Hydrogen in a spherical cavity with a harmonic potential and a Robin wall: local-energy bounds

In atomic units, H = −½∇² − 1/r + 0.03125r² acts in the 3D continuum region r < 4, with ∂ψ/∂r = −½ψ at r = 4. Bound E, the lowest level with ℓ = 0, from both sides. Levels are counted within that sector.

Bounds are rounded outwards (lower ones down, upper ones up). Gaps come from the printed numbers.

Put r = 4x and write the radial function as f(x). On 0 < x < 1,
  Hf = [−x f″ − 2f′ − (8 − 16x³)f]/(32x).
The boundary condition is f′(1) = −2f(1). If f > 0 inside, E lies between the extremes of the local energy e = Hf/f (Barta). For e to stay finite, f needs f′(0) = −4f(0) (the cusp).

For f = a₀ + a₁x + a₂x² that means 4a₀ + a₁ = 0 and 2a₀ + 3a₁ + 4a₂ = 0, so f = 2 − 8x + 5x². It has a zero between 0 and 1/2, since f(1/2) = −3/4, and gives no bound.

Degree 6 allows:
  f = 73 − 292x + 537x² − 587x³ + 402x⁴ − 161x⁵ + 29x⁶,
  f′ = −292 + 1074x − 1761x² + 1608x³ − 805x⁴ + 174x⁵,
  f″ = 1074 − 3522x + 4824x² − 3220x³ + 870x⁴,
  32x·Hf = −886x + 2748x² − 2176x³ − 3058x⁴ + 8662x⁵ − 9624x⁶ + 6432x⁷ − 2576x⁸ + 464x⁹,
  e = (−443 + 1374x − 1088x² − 1529x³ + 4331x⁴ − 4812x⁵ + 3216x⁶ − 1288x⁷ + 232x⁸)/(1168 − 4672x + 8592x² − 9392x³ + 6432x⁴ − 2576x⁵ + 464x⁶).
Expand both polynomials in x^j(1 − x)^(8 − j):
j | numerator | denominator | ratio
0 | −443 | 1168 | −0.3793
1 | −2170 | 4672 | −0.4645
2 | −3874 | 8592 | −0.4509
3 | −4011 | 9456 | −0.4242
4 | −2554 | 6592 | −0.3874
5 | −1256 | 2960 | −0.4243
6 | −394 | 880 | −0.4477
7 | −67 | 160 | −0.4188
8 | −7 | 16 | −0.4375
The denominators are positive, so f has no other zero and e is a weighted mean of the ratios. Rows 1 and 0, rounded outwards, prove −0.4645 ≤ E ≤ −0.3792. Subdivision sharpens that to −0.4375 ≤ E ≤ −0.3792, with e least at x = 1.

Degree 8 does better:
  f = 72 − 288x + 546x² − 672x³ + 619x⁴ − 443x⁵ + 232x⁶ − 77x⁷ + 12x⁸,
  f′ = −288 + 1092x − 2016x² + 2476x³ − 2215x⁴ + 1392x⁵ − 539x⁶ + 96x⁷,
  f″ = 1092 − 4032x + 7428x² − 8860x³ + 6960x⁴ − 3234x⁵ + 672x⁶,
  32x·Hf = −972x + 3696x² − 5852x³ + 3730x⁴ + 2536x⁵ − 8296x⁶ + 9656x⁷ − 7184x⁸ + 3712x⁹ − 1232x¹⁰ + 192x¹¹,
  e = (−486 + 1848x − 2926x² + 1865x³ + 1268x⁴ − 4148x⁵ + 4828x⁶ − 3592x⁷ + 1856x⁸ − 616x⁹ + 96x¹⁰)/(1152 − 4608x + 8736x² − 10752x³ + 9904x⁴ − 7088x⁵ + 3712x⁶ − 1232x⁷ + 192x⁸).
Expand both polynomials in x^j(1 − x)^(10 − j):
j | numerator | denominator | ratio
0 | −486 | 1152 | −0.4219
1 | −3012 | 6912 | −0.4358
2 | −8164 | 19104 | −0.4273
3 | −13335 | 31488 | −0.4235
4 | −14433 | 34096 | −0.4233
5 | −10855 | 25456 | −0.4264
6 | −5649 | 13344 | −0.4233
7 | −2069 | 4880 | −0.4240
8 | −517 | 1216 | −0.4252
9 | −81 | 192 | −0.4219
10 | −7 | 16 | −0.4375
Rows 10 and 0, rounded outwards, prove −0.4375 ≤ E ≤ −0.4218.

The next level in the sector is Δ ≈ 0.731 higher. Polynomials fitted to flatten e about a numerical solution's energy, checked exactly, give:
degree | lower | upper | gap/Δ | seconds
4 | −0.68 | −0.10 | 0.79 | 0.007
6 | −0.437 | −0.411 | 0.036 | 0.009
8 | −0.4276 | −0.4264 | 0.0016 | 0.01
10 | −0.427002 | −0.426977 | 3.4e-5 | 0.02
13 | −0.426989690 | −0.426989598 | 1.3e-7 | 0.03

At E ≈ −0.4270 the eigenfunction's series begins 1 − 4x + 7.61x² − 9.63x³ + 9.85x⁴ − 9.15x⁵, and f/72 begins 1 − 4x + 7.58x² − 9.33x³ + 8.60x⁴ − 6.15x⁵. The printed f of degree 8 has ⟨r⟩ ≈ 1.324, against 1.322 for the eigenfunction (both uncertified). Its bounds are 0.021 Δ apart, while its mean energy is only 1.9e-6 Δ above E (from unrounded values).

The sector's lowest level of H + g/r is concave in g, with slope ⟨1/r⟩. Local-energy bounds put it above −0.3211 at g = 0.1, above −0.5412 at g = −0.1 and below −0.4269 at g = 0. The two chords give 1.058 ≤ ⟨1/r⟩ ≤ 1.143.